A nonomino in the magnetic field B = 2.5

· ■ · ·
■ ■ ■ ■
■ ■ ■ ■

These unit squares have the origin at the picture's lower left corner. Bound the lowest eigenvalue λ₁ of the continuum (−i∇ − A)², with curl A = B and hard walls.

Bounds, including that on |A|, are rounded outwards (lower ones down, upper ones up). Percentages come from the printed bounds.

The flux is 2.5×9/2π = 3.58 quanta. Take A = B(−0.5y + 0.5, 0.5x − 1).

hull corner | A/B | squared
(0, 0) | (0.5, −1) | 1.25
(4, 0) | (0.5, 1) | 1.25
(4, 2) | (−0.5, 1) | 1.25
(2, 3) | (−1, 0) | 1
(1, 3) | (−1, −0.5) | 1.25
(0, 2) | (−0.5, −1) | 1.25

So |A| ≤ 1.12B, and by the triangle inequality no √λₙ moves faster than 1.12 per unit of B. If the bound so carried for level n exceeds Ritz value n − 1, Lehmann–Goerisch restores tight lower bounds below n. Each step thus spends at least one level. At B = 0, where Lehmann–Goerisch starts the chain from Liu's bound on a higher level, 2.8920 ≤ λ₁ ≤ 2.8923. Each row carries one bound to the next field, checks it against the Ritz value below it, and encloses λ₁ there.

at the old B | new B | carried bound | Ritz | λ₁
λ₂₈ ≥ 48.35 | 0.02 | (√48.35 − 0.0224)² ≥ 48.03 | λ₂₇ ≤ 46.56 | 2.892 to 2.893
λ₂₇ ≥ 45.80 | 0.04 | (√45.80 − 0.0224)² ≥ 45.49 | λ₂₆ ≤ 44.65 | 2.892 to 2.893
λ₂₅ ≥ 43.37 | 0.06 | (√43.37 − 0.0224)² ≥ 43.07 | λ₂₄ ≤ 42.17 | 2.892 to 2.893
λ₂₂ ≥ 40.68 | 0.08 | (√40.68 − 0.0224)² ≥ 40.39 | λ₂₁ ≤ 39.82 | 2.892 to 2.893
λ₂₁ ≥ 39.12 | 0.2 | (√39.12 − 0.1344)² ≥ 37.45 | λ₂₀ ≤ 36.55 | 2.896 to 2.897
λ₂₀ ≥ 36.27 | 0.3 | (√36.27 − 0.112)² ≥ 34.93 | λ₁₉ ≤ 34.30 | 2.901 to 2.903
λ₁₉ ≥ 34.06 | 0.32 | (√34.06 − 0.0224)² ≥ 33.79 | λ₁₈ ≤ 33.05 | 2.903 to 2.904
λ₁₈ ≥ 32.71 | 0.4 | (√32.71 − 0.0896)² ≥ 31.69 | λ₁₇ ≤ 31.22 | 2.909 to 2.910
λ₁₇ ≥ 30.94 | 0.46 | (√30.94 − 0.0672)² ≥ 30.19 | λ₁₆ ≤ 29.99 | 2.915 to 2.916
λ₁₆ ≥ 29.68 | 0.62 | (√29.68 − 0.1792)² ≥ 27.75 | λ₁₅ ≤ 27.32 | 2.933 to 2.935
λ₁₅ ≥ 27.13 | 0.68 | (√27.13 − 0.0672)² ≥ 26.43 | λ₁₄ ≤ 26.02 | 2.942 to 2.943
λ₁₄ ≥ 25.89 | 0.78 | (√25.89 − 0.112)² ≥ 24.76 | λ₁₃ ≤ 24.41 | 2.958 to 2.959
λ₁₃ ≥ 24.25 | 0.88 | (√24.25 − 0.112)² ≥ 23.15 | λ₁₂ ≤ 22.86 | 2.976 to 2.977
λ₁₂ ≥ 22.72 | 0.9 | (√22.72 − 0.0224)² ≥ 22.50 | λ₁₁ ≤ 22.20 | 2.980 to 2.981
λ₁₁ ≥ 22.08 | 1.04 | (√22.08 − 0.1568)² ≥ 20.63 | λ₁₀ ≤ 20.50 | 3.009 to 3.010
λ₁₀ ≥ 20.44 | 1.4 | (√20.44 − 0.4032)² ≥ 16.95 | λ₉ ≤ 16.86 | 3.103 to 3.104
λ₉ ≥ 16.81 | 1.44 | (√16.81 − 0.0448)² ≥ 16.44 | λ₈ ≤ 16.25 | 3.115 to 3.116
λ₈ ≥ 16.21 | 1.64 | (√16.21 − 0.224)² ≥ 14.45 | λ₇ ≤ 14.36 | 3.181 to 3.182
λ₇ ≥ 14.25 | 1.78 | (√14.25 − 0.1568)² ≥ 13.09 | λ₆ ≤ 12.89 | 3.231 to 3.232
λ₆ ≥ 12.85 | 1.98 | (√12.85 − 0.224)² ≥ 11.29 | λ₅ ≤ 11.16 | 3.310 to 3.311
λ₅ ≥ 11.12 | 2.12 | (√11.12 − 0.1568)² ≥ 10.09 | λ₄ ≤ 9.908 | 3.370 to 3.371
λ₄ ≥ 9.861 | 2.5 | (√9.861 − 0.4256)² ≥ 7.369 | λ₃ ≤ 7.083 | 3.55043 to 3.55076

After 22 steps with 996 quintic functions (8.9 s), 3.55043 ≤ λ₁ ≤ 3.55076, a width of 0.050% of the magnetic shift, which is about 3.55076 − 2.8920 = 0.65876. Also 4.924 ≤ λ₂ ≤ 4.926 and 7.072 ≤ λ₃ ≤ 7.083. The Landau bound λ₁ ≥ B reaches 70% of λ₁, and the diamagnetic bound, which is the field-free 2.8920, reaches 81%. Uncertified, the field-free state has the position covariance C ≈ [0.493, −0.018; −0.018, 0.152], so its shift B² det C/tr C ≈ 0.723 in the best linear gauge is 1.10 times the true one.